How a Zeeman field on Se1 polarizes the rest of selenophene

Selenophene, C₄H₄Se, is the planar ring Se–CH–CH–CH–CH, numbered 1 to 5 in that order. The ring atoms lie on a circle in the yz plane, with z pointing from its centre to Se1 and numbers increasing from +z towards +y, and outside bonds are radial. Its bonds, and their symmetric copies, are Se1–C2 = 1.86, C2–C3 = 1.38, C3–C4 = 1.43 and C–H = 1.09 Å. Ĥ is the Coulomb Hamiltonian of 6 π electrons (56 more are frozen) in 5 orbitals: π₁² π₂² π₃² of Hartree–Fock (RHF) in cc-pVDZ, and the 2 virtual π combinations closest to the STO-3G space. Its rounded integrals define a finite-basis problem, not the continuum one. Energies are in Eh, with totals counted from E(RHF) = −2553.578 Eh. The Fock levels are π₁ −0.499 (24% on Se1), π₂ −0.327 (36% each on C2 and C5), π₃ −0.324 (64% on Se1), π₄ 0.205 (32% each on C2 and C5) and π₅ 0.359 (36% each on C3 and C4). Percentages are uncertified weights of orbitals on atoms and, below, of vectors in excitations i → a of the RHF determinant (only the largest are listed).

ψ is the lowest of 28 ¹A₁ states (in C₂v), with energy E₀. Let O_b be the π spin S_z on atom b, in Löwdin-orthogonalized projections of the valence STO-3G functions. Adding −εO_a to Ĥ, where a is Se1, changes ⟨O_b⟩ by εR_b to first order. Bound R_b, first when b is C3. Bounds are rounded outwards. Widths are taken from the printed bounds; other table entries, intermediate steps and diagnostics use unrounded values.

As an exception, the self-response's ratio to the uncoupled one comes from the printed numbers. Its range is rounded outwards.

R_b = 2⟨f|K⁻¹|g⟩, where K = Ĥ − E₀, and f and g are O_aψ and O_bψ, both triplets. An untimed diagonalization, then verified, supplies ψ and the gap in K ⪰ Δ for each symmetry in which f has a part:
symmetry | states | lowest state | Δ | f consists of | ‖f‖ | ‖g‖ | ⟨f, g⟩
³A₁ | 21 | 56% π₃ → π₄ | 0.236 | 71% π₃ → π₄ and 26% π₁ → π₄ | 0.2241 | 0.242 | −0.0066

For any x and y, with residuals r = f − Kx and s = g − Ky, J = ⟨f, y⟩ + ⟨x, s⟩ is off by ⟨r|K⁻¹|s⟩. As ‖2K⁻¹ − 1/Δ‖ ≤ 1/Δ, R_b lies in 2J + (⟨r, s⟩ ± ‖r‖‖s‖)/Δ (Barnsley–Robinson). With x = y = 0 this is (−0.006579 ± 0.2241×0.2420)/0.236 ≈ [−0.26, 0.21]. Taking x = f/ω, with f's mean excitation energy ω = 0.326, and y likewise, gives −0.0855 + (−0.001122 ± 0.05326×0.05637)/0.236 ≈ [−0.104, −0.077]. Later rows make J stationary in larger spaces: the span of O_cψ over all atoms c, or excitations of the determinant. Widths are relative to the uncertified R_b = −0.0917.
x and y | dimension | ms | 2J | centre shift | ± | R_b | relative width | R_a
x = y = 0 | 0 | 0.4 | 0 | −0.028 | 0.23 | [−0.26, 0.21] | 513% | [0.00, 0.43]
x ∝ f, y ∝ g | 1 | 0.7 | −0.0855 | −0.0048 | 0.0127 | [−0.104, −0.077] | 29% | [0.308, 0.333]
span of all O_cψ | 2 | 0.9 | −0.0855 | −0.0072 | 0.0113 | [−0.104, −0.081] | 25% | [0.312, 0.334]
singles | 3 | 0.5 | −0.071 | −0.03 | 0.099 | [−0.20, 0.00] | 218% | [0.28, 0.45]
up to doubles | 11 | 0.5 | −0.085 | −0.013 | 0.067 | [−0.17, −0.03] | 153% | [0.30, 0.41]
up to triples | 20 | 0.6 | −0.09185 | 0.0005 | 0.0005 | [−0.0919, −0.0908] | 1.2% | [0.32152, 0.32233]

The 2 vectors made from the correlated ψ give an interval 6.1 times narrower than the 11 excitations of the determinant.

For all atoms, beside the uncertified sum over uncoupled RHF orbitals:
b | bonds from Se1 | ⟨f, g⟩ | uncoupled | x ∝ f, y ∝ g | span of all O_cψ | up to triples | first of all the trial spaces to fix the sign
Se1 | 0 | 0.0502 | 0.182 | [0.308, 0.333] | [0.312, 0.334] | [0.32152, 0.32233] | x ∝ f, y ∝ g
C2, C5 | 1 | −0.0185 | −0.052 | [−0.087, −0.060] | [−0.078, −0.060] | [−0.0704, −0.0689] | x ∝ f, y ∝ g
C3, C4 | 2 | −0.0066 | −0.039 | [−0.104, −0.077] | [−0.104, −0.081] | [−0.0919, −0.0908] | x ∝ f, y ∝ g

Alternation of the sign with the number of bonds provably fails at C3. By the best bounds on R_a, the self-response is 1.76 to 1.78 times the uncoupled one.